Barta and Temple with polynomials for a Coulomb-plus-quadratic potential in a ball

(a) A particle in the unit ball, with ψ = 0 on the boundary, has H = −∇² + V with V = −1/r − 8r² (ħ²/2m = 1). E₀ is its lowest energy with angular momentum ℓ = 1. Enclose E₀.
(b) As in (a), with V = −4/r − 8r².

Bounds are rounded outwards (lower ones down, upper ones up), the second level without V is rounded down, and energy variances are rounded up. Gaps and percentages come from the rounded numbers as printed.

(a) Writing ψ = rYf(r), with Y a spherical harmonic, makes f a radial function in 5 dimensions, with ∇²f = f″ + 4f′/r and weight r⁴.

If f > 0 inside, Barta's inequality gives E₀ ≥ inf U, where U = Hf/f.

For f = (1 − r)(1 − r/2) = 1 − 3r/2 + r²/2, Hf = 5/r − 7/2 − r/2 − 8r² + 12r³ − 4r⁴, and
  r(2 − r)(1 − r)(U − 77/6) = 10 − 98r/3 + 75r²/2 − 173r³/6 + 24r⁴ − 8r⁵ = (r − 2/3)²[(1 − r)[8(r − 1/3)² + 23/18] + 407/24] + (529/216)(r − 18/23)² ≥ 0
so E₀ ≥ 77/6 > 12.8333.

For f = (1 − r)(1 + 3r/4 − 17r²/16) = 1 − r/4 − 29r²/16 + 17r³/16, Hf = 147/8 − 277r/16 − 145r²/16 + 2r³ + 29r⁴/2 − 17r⁵/2, and
  (16 + 12r − 17r²)(U − 179/12) = 166/3 − 162r + 1507r²/12 − 96r³ + 136r⁴ = r(r − 7/12)²(188/3 + 136r) + (1829/12)(r − 3/5)² + (139/300 − 229r/540) ≥ 0
so E₀ ≥ 179/12 > 14.9166.

Without V the second level of this sector is j² > 59, with j the second zero of the Bessel function of order 3/2. As for hydrogen, −(1/25)∇² − 1/r ≥ −(1/4)²/(1/25) = −25/16, which leaves 24/25 of the kinetic energy. As
  V + 1/r + 8 = 8 − 8r² = 8(1 − r²) ≥ 0
H's second level is E₁ ≥ 1416/25 − 25/16 − 8 > 47 = ρ. If E₁ ≥ ρ, then (H − E₀)(H − ρ) ≥ 0, so a state of mean energy η < ρ and variance σ² gives Temple's bounds η − σ²/(ρ − η) ≤ E₀ ≤ η.

For f = 1 − 9r²/4 + 5r³/4, (H − 15)f = −1/r + 15/2 − 81r/4 + 49r²/2 − 75r³/4 + 18r⁴ − 10r⁵. Averaging over the normalized measure, ⟨rⁿ⟩ = 5/(n + 5). Then
  ‖f‖² = ⟨1 − 9r²/2 + 5r³/2 + 81r⁴/16 − 45r⁵/8 + 25r⁶/16⟩ = 1 − 45/14 + 25/16 + 45/16 − 45/16 + 125/176 = 9/154
  (f, (H − 15)f) = ⟨−1/r + 15/2 − 18r + 51r²/8 + 579r³/16 − 999r⁴/16 + 1005r⁵/16 − 1023r⁶/16 + 45r⁷ − 25r⁸/2⟩ = −5/4 + 15/2 − 15 + 255/56 + 2895/128 − 555/16 + 1005/32 − 465/16 + 75/4 − 125/26 = 225/11648
  ‖(H − 15)f‖² = ⟨1/r² − 15/r + 387/4 − 1411r/4 + 13041r²/16 − 2619r³/2 + 13197r⁴/8 − 7191r⁵/4 + 26217r⁶/16 − 1165r⁷ + 699r⁸ − 360r⁹ + 100r¹⁰⟩ = 5/3 − 75/4 + 387/4 − 7055/24 + 9315/16 − 13095/16 + 21995/24 − 7191/8 + 131085/176 − 5825/12 + 3495/13 − 900/7 + 100/3 = 1643/48048
so η = 15 + (225/11648)/(9/154) = 12755/832 and σ² = (1643/48048)/(9/154) − (275/832)² < 0.476. Thus E₀ ≥ 12755/832 − 0.476/(47 − 12755/832) > 15.3154.

So 15.3154 ≤ E₀ ≤ 15.3306, a gap of 0.075% of the kinetic energy (20.2). Numerically (uncertified) E₀ ≈ 15.32285. On the same scale the lower bounds 12.8333, 14.9166 and 15.3154 miss it by 12%, 2.0% and 0.037%, and the upper by 0.038%.

(b) For f = (1 − r)(1 − r/2) = 1 − 3r/2 + r²/2, Hf = 2/r + 1 − 2r − 8r² + 12r³ − 4r⁴, and
  r(2 − r)(1 − r)(U − 41/5) = 4 − 72r/5 + 103r²/5 − 121r³/5 + 24r⁴ − 8r⁵ = (r − 1/2)²[(r − 1/4)²(12 − 8r) + 43/40 + 3r/10] + (343/40)(r − 9/14)² ≥ 0
so E₀ ≥ 41/5 = 8.2.

For f = (1 − r)(1 − 2r/25 − 11r²/25) = 1 − 27r/25 − 9r²/25 + 11r³/25, Hf = 8/(25r) + 198/25 − 162r/25 − 244r²/25 + 216r³/25 + 72r⁴/25 − 88r⁵/25, and
  r(25 − 2r − 11r²)(U − 142/15) = 8 − 92r/3 + 944r²/15 − 1438r³/15 + 16r⁴ + 88r⁵ = (529/18)(r − 12/23)² + 88r³(r − 1/2)² + 104r²(r − 17/30)² + 67r²/450 ≥ 0
so E₀ ≥ 142/15 > 9.4666.

As for hydrogen, −(1/6)∇² − 4/r ≥ −1²/(1/6) = −6, which leaves 5/6 of the kinetic energy. As
  V + 4/r + 8 = 8 − 8r² = 8(1 − r²) ≥ 0
H's second level is E₁ ≥ 295/6 − 6 − 8 > 35 = ρ.

For f = 1 − r − r²/2 + r³/2, (H − 10)f = −1 + 3r − 5r² + 3r³ + 4r⁴ − 4r⁵. Averaging over the normalized measure, ⟨rⁿ⟩ = 5/(n + 5). Then
  ‖f‖² = ⟨1 − 2r + 2r³ − 3r⁴/4 − r⁵/2 + r⁶/4⟩ = 1 − 5/3 + 5/4 − 5/12 − 1/4 + 5/44 = 1/33
  (f, (H − 10)f) = ⟨−1 + 4r − 15r²/2 + 6r³ + 5r⁴ − 12r⁵ + 7r⁶/2 + 4r⁷ − 2r⁸⟩ = −1 + 10/3 − 75/14 + 15/4 + 25/9 − 6 + 35/22 + 5/3 − 10/13 = −277/36036
  ‖(H − 10)f‖² = ⟨1 − 6r + 19r² − 36r³ + 35r⁴ + 2r⁵ − 55r⁶ + 64r⁷ − 8r⁸ − 32r⁹ + 16r¹⁰⟩ = 1 − 5 + 95/7 − 45/2 + 175/9 + 1 − 25 + 80/3 − 40/13 − 80/7 + 16/3 = 17/1638
so η = 10 + (−277/36036)/(1/33) = 10643/1092 and σ² = (17/1638)/(1/33) − (277/1092)² < 0.279. Thus E₀ ≥ 10643/1092 − 0.279/(35 − 10643/1092) > 9.7352.

So 9.7352 ≤ E₀ ≤ 9.7464, a gap of 0.055% of the kinetic energy (20.2). Numerically (uncertified) E₀ ≈ 9.74108. On the same scale the lower bounds 8.2000, 9.4666 and 9.7352 miss it by 7.6%, 1.4% and 0.029%, and the upper by 0.026%.